Cluster expansion of a lattice gas on the stacked kagome lattice: how to share the energy among clusters

The infinite stacked kagome lattice consists of the integer points (x, y, z) with x and y not both even, with metric R² = x² + xy + y² + z². Each site has an occupation n = 0 or 1, and H = Σ V nᵢnⱼ + Σ W nᵢnⱼnₖ − Σ μ nᵢ, counting each pair once, with couplings labelled by symmetry class. W acts on every image of the equilateral triangle (1,0,0), (0,1,0), (1,1,0) (2/3 per site).

class | R² | example | pairs per site
1 | 1 | (1,0,0) to (0,1,0), Δz = 0 | 2
1′ | 1 | (1,0,0) to (1,0,1), Δz = ±1 | 1
2 | 2 | (0,1,0) to (1,0,1) | 4

Bound the ground-state energy per site, E₀, for (V₁, V₁′, V₂, W, μ) = (3, 3, 1, −1, 12), (8, 8, 2, −3, 3) and (3, 2, 2, −2, 23).

With spatial averages θ = ⟨n⟩, P = ⟨nᵢnⱼ⟩ and T = ⟨nᵢnⱼnₖ⟩, the energy per site is E = 2V₁P₁ + V₁′P₁′ + 4V₂P₂ + (2/3)WT − μθ. If a cluster's energy ε averages to E over its symmetry images, then E₀ ≥ min ε. Equal shares divide each coefficient by the number of such terms in the cluster. Optimized shares, from a linear program, move weight between terms that are congruent under the lattice's symmetries. Consistent marginals also allow differences of congruent products that are not in H, which average to zero too. Every bound is checked exactly on all states. The clusters need not be nested, and a site's letter also stands for its value.

sites | cluster | terms in θ, P₁, P₁′, P₂, T | states up to symmetry
6 | a (1,0,0), b (0,1,0), c (1,1,0), d (1,0,1), e (0,1,1), f (1,1,1) | 6, 6, 3, 6, 2 | 13
7 | a (1,1,−1), b (1,0,0), c (0,1,0), d (1,1,0), e (2,1,0), f (1,2,0), g (1,1,1) | 7, 6, 2, 8, 2 | 42
9 | a (1,0,0), b (0,1,0), c (1,1,0), d (1,0,1), e (0,1,1), f (1,1,1), g (1,0,2), k (0,1,2), l (1,1,2) | 9, 9, 6, 12, 3 | 74
10 | a (1,0,0), b (0,1,0), c (1,1,0), d (2,1,0), e (1,2,0), f (1,0,1), g (0,1,1), k (1,1,1), l (2,1,1), m (1,2,1) | 10, 12, 5, 12, 4 | 168
12 | a (1,0,−1), b (0,1,−1), c (1,1,−1), d (1,0,0), e (0,1,0), f (1,1,0), g (1,0,1), k (0,1,1), l (1,1,1), m (1,0,2), o (0,1,2), p (1,1,2) | 12, 12, 9, 18, 4 | 430

The 6-site cluster can be checked by hand. The table below lists its states up to symmetry, with their sums of the terms in θ, P₁, P₁′, P₂, T, and their energies.
For (3, 3, 1, −1, 12), equal shares for (θ, P₁, P₁′, P₂, T) are (−2, 1, 1, 2/3, −1/3), which gives ε₁ ≥ −11/3.
For (8, 8, 2, −3, 3), equal shares are (−1/2, 8/3, 8/3, 4/3, −1), which gives ε₂ ≥ −1/2.
For (3, 2, 2, −2, 23), equal shares are (−23/6, 1, 2/3, 4/3, −2/3), which gives ε₃ ≥ −29/3.

abcdef | sums of its terms | 3ε₁ | 6ε₂ | 6ε₃
000000 | 0, 0, 0, 0, 0 | 0 | 0 | 0
000001 | 1, 0, 0, 0, 0 | −6 | −3 | −23
000011 | 2, 1, 0, 0, 0 | −9 | 10 | −40
000111 | 3, 3, 0, 0, 1 | −10 | 33 | −55
001001 | 2, 0, 1, 0, 0 | −9 | 10 | −42
001010 | 2, 0, 0, 1, 0 | −10 | 2 | −38
001011 | 3, 1, 1, 1, 0 | −10 | 31 | −51
001110 | 3, 1, 0, 2, 0 | −11 | 23 | −47
001111 | 4, 3, 1, 2, 1 | −9 | 62 | −58
011011 | 4, 2, 2, 2, 0 | −8 | 68 | −56
011101 | 4, 2, 1, 3, 0 | −9 | 60 | −52
011111 | 5, 4, 2, 4, 1 | −5 | 107 | −55
111111 | 6, 6, 3, 6, 2 | 1 | 162 | −50

For (3, 3, 1, −1, 12), take particles only where x + y + z ≡ 0 mod 2 (6-site cell, space group Cmmm). Its moments (θ, P₁, P₁′, P₂, T) are (1/2, 1/6, 0, 1/3, 0), so E₀ ≤ −11/3. The table gives a lowest state of each cluster under equal shares, and its lower bounds. Gaps, in brackets, are relative to the ordering energy (a uniformly random configuration’s energy minus this one’s), −17/6 + 11/3 = 5/6. Consistent marginals gain nothing over optimized shares on these clusters. An entry “same” repeats the bound to its left.

sites | lowest state | equal | optimized
6 | 001110 | −11/3 | same
7 | 0110110 | −34/7 (143%) | −23/6 (20%)
9 | 111000111 | −40/9 (93%) | −11/3
10 | 0100111011 | −13/3 (80%) | −11/3
12 | 011100001110 | −35/9 (27%) | −11/3

So E₀ = −11/3. On 7 sites equal shares pick 0110110, which, averaged over the cluster's symmetries, gives ⟨b⟩ = 1 but ⟨a⟩ = 0, although these are congruent.

For (8, 8, 2, −3, 3), take particles only at (0,1,0), with periods (2,0,0), (0,2,0), (0,0,2) (6-site cell, space group Cmmm). Its moments are (1/6, 0, 0, 0, 0), so E₀ ≤ −1/2. Gaps, in brackets, are relative to the ordering energy, 25/4 + 1/2 = 27/4. Consistent marginals gain nothing over optimized shares on these clusters.

sites | lowest state | equal | optimized
6 | 000001 | −1/2 | same
7 | 0010010 | −6/7 (5.3%) | −3/4 (3.7%)
9 | 001000001 | −2/3 (2.5%) | −1/2
10 | 0000001001 | −3/5 (1.5%) | −1/2
12 | 000001000001 | −1/2 | same

So E₀ = −1/2.

For (3, 2, 2, −2, 23), take vacancies only at (1,0,0), (1,1,0), with periods (2,0,0), (0,2,0), (0,0,2) (6-site cell, space group Cmmm). Its moments are (2/3, 1/2, 1/3, 1/3, 1/2), so E₀ ≤ −29/3. Gaps, in brackets, are relative to the ordering energy, −23/3 + 29/3 = 2. Consistent marginals gain nothing over optimized shares on these clusters.

sites | lowest state | equal | optimized
6 | 001111 | −29/3 | same
7 | 0111110 | −247/21 (105%) | −149/15 (13%)
9 | 111000111 | −110/9 (128%) | −29/3
10 | 1101111011 | −182/15 (123%) | −29/3
12 | 111001001111 | −95/9 (44%) | −29/3

So E₀ = −29/3.

The linear programs for the two largest clusters took 0.06 s on 10 sites and 0.2 s on 12 sites.